Barta bounds for the 4fπ level of ClLi¹⁹⁺ at R = 1

An electron in ℝ³ has H = −½Δ − 17/r_A − 3/r_B in atomic units, with A and B fixed 1 apart. With ξ = r_A+r_B and η = r_B−r_A, 4fπ is ρe^(iφ)f(ξ)g(η), in cylindrical ρ and φ, where f has no node and g has 2 nodes. We enclose its energy E without any integral.

Bounds are rounded outwards (lower ones down, upper ones up). Gaps come from the printed bounds.

For E = −2p², 2r_Ar_B(H−E) acts on fg as the sum of
X = −(ξ²−1)∂² − 4ξ∂ + p²(ξ²−1) − 20ξ and Y = −(1−η²)∂² + 4η∂ + p²(1−η²) − 14η.
X's lowest eigenvalue α and Y's third β grow with p and cancel at 4fπ, so α + β ≥ 0 at some p proves E ≥ −2p². Barta's inequality, applied between the nodes, keeps them within the ranges of Xf/f and Yg/g for trial functions with the right numbers of nodes. These ratios have poles unless Xf and Yg vanish at the nodes.

From below, take p = 2.5355, t = (ξ−1)/(ξ+1) in [0,1), and f = (ξ+1)^(1.944) e^(−2.5355ξ)h(t). Then Xf/f has the term (5.071×3.944 − 20)ξ ≥ 0.000024, and the rest is −13.7460 − 5.7231t − [t(1−t)²h″ + (2 − 8.254t − 3.888t²)h′]/h. Put h = exp(∫v dt) with v = 0.5771. That makes the rest
−14.9002 − 1.2928t + 2.9099t² − 0.3330t³,
whose turning and end values are −14.9002 at t = 0, −15.0477 at 0.23 and −13.6162 at 1. Adding the ξ term's 0.000024, α ≥ −15.048.
Put g = (η−0.1159)(η−0.7565)exp(∫v dη) with v = ℓ + (η−0.1159)(η−0.7565)(−0.1137 + 0.0307η), where ℓ ≈ 1.7633 + 0.2817η has the least degree that makes Yg vanish at 0.1159 and 0.7565. Then Yg/g = 6.4288 − 14η − 6.4288η² − (1−η²)(3.4579 + 1.0640η − 0.2534η² − 0.0001η³ + 0.0433η⁴ − 0.0086η⁵ + 0.0009η⁶) + 4η(1.7534 + 0.3835η − 0.1405η² + 0.0307η³) − (−12.0816 − 8.0532η − 1.2022η² + 0.5084η³ − 0.1228η⁴), the last bracket coming from differentiating the factor (η−0.1159)(η−0.7565). That is
15.0525 + 0.0027η + 0.0190η² − 0.0062η³ − 0.0511η⁴ + 0.0085η⁵ + 0.0423η⁶ − 0.0086η⁷ + 0.0009η⁸,
whose turning and end values are 15.0672 at η = −1, 15.0540 at −0.63, 15.0540 at −0.58, 15.0524 at −0.07, 15.0555 at 0.53, 15.0549 at 0.77 and 15.0600 at 1. So β ≥ 15.052, α + β ≥ 0.004, and E ≥ −2(2.5355)² ≥ −12.858. Here and below, coefficients are shown rounded, but each step and value uses the exact ones.

From above, take p = 2.5, and f = (ξ+1)^(2) e^(−2.5ξ)h(t). Then Xf/f has the term (5×4 − 20)ξ = 0, and the rest is −14 − 6t − [t(1−t)²h″ + (2 − 8t − 4t²)h′]/h. Put h = exp(∫v dt) with v = 0.5. That makes the rest
−15 − 2.25t + 2.5t² − 0.25t³,
whose turning and end values are −15.000 at t = 0, −15.532 at 0.49 and −15.000 at 1. So α ≤ −15.00.
Put g = (η−0.115)(η−0.756)exp(∫v dη) with v = ℓ + (η−0.115)(η−0.756)(−0.107 + 0.028η), where ℓ ≈ 1.762 + 0.274η has the least degree that makes Yg vanish at 0.115 and 0.756. Then Yg/g = 6.25 − 14η − 6.25η² − (1−η²)(3.440 + 1.033η − 0.240η² + 0.001η³ + 0.038η⁴ − 0.007η⁵ + 0.0008η⁶) + 4η(1.752 + 0.370η − 0.131η² + 0.028η³) − (−12.107 − 8.001η − 1.171η² + 0.477η³ − 0.112η⁴)
= 14.916 − 0.023η + 0.080η² + 0.030η³ − 0.054η⁴ + 0.008η⁵ + 0.037η⁶ − 0.007η⁷ + 0.0008η⁸,
whose turning and end values are 14.972 at η = −1, 14.915 at 0.14 and 14.988 at 1. So β ≤ 14.99, α + β ≤ −0.01, and E ≤ −2(2.5)² ≤ −12.50.

At p = 2.5355, α's floor −15.048 becomes −19.47 without the coefficient 0.5771. At p = 2.5355, β's floor 15.052 becomes 13.08 with the node 0.1159 at 0.0659, 11.25 with the node 0.1159 at 0.1659, 6.98 with the node 0.7565 at 0.7065, 8.46 with the node 0.7565 at 0.8065, 14.17 without the coefficient −0.1137 and 14.82 without the coefficient 0.0307. Without (ξ+1)^(1.944), Xf/f would fall like −9.858ξ and give no bound.

Tuning p, the nodes and the polynomials in the two exponents, of the listed degrees in t and η, gives these bounds on E. It starts from a fit to the finite-difference results below. The slack is how far the floors lie under α and β at the true p.
degrees | lower | upper | gap/(−E) | slack under α, β | time
0, 2 | −16.2 | −11.4 | 37% | 4, 0.4 | 50 ms
0, 3 | −15.8 | −11.5 | 34% | 4, 0.04 | 60 ms
1, 4 | −12.86 | −12.54 | 2.5% | 0.03, 0.0009 | 70 ms
1, 5 | −12.86 | −12.54 | 2.5% | 0.03, 0.0009 | 70 ms
2, 6 | −12.834 | −12.823 | 0.086% | 0.008, 0.0002 | 70 ms
3, 8 | −12.82654 | −12.82562 | 0.0072% | 0.0002, 4×10⁻⁶ | 0.1 s
4, 10 | −12.826436 | −12.826389 | 0.00037% | 4×10⁻⁵, <10⁻⁶ | 0.2 s

Finite differences, uncertified, give E ≈ −12.8264 and α = −β ≈ −15.04, with g vanishing at η ≈ 0.116 and 0.756.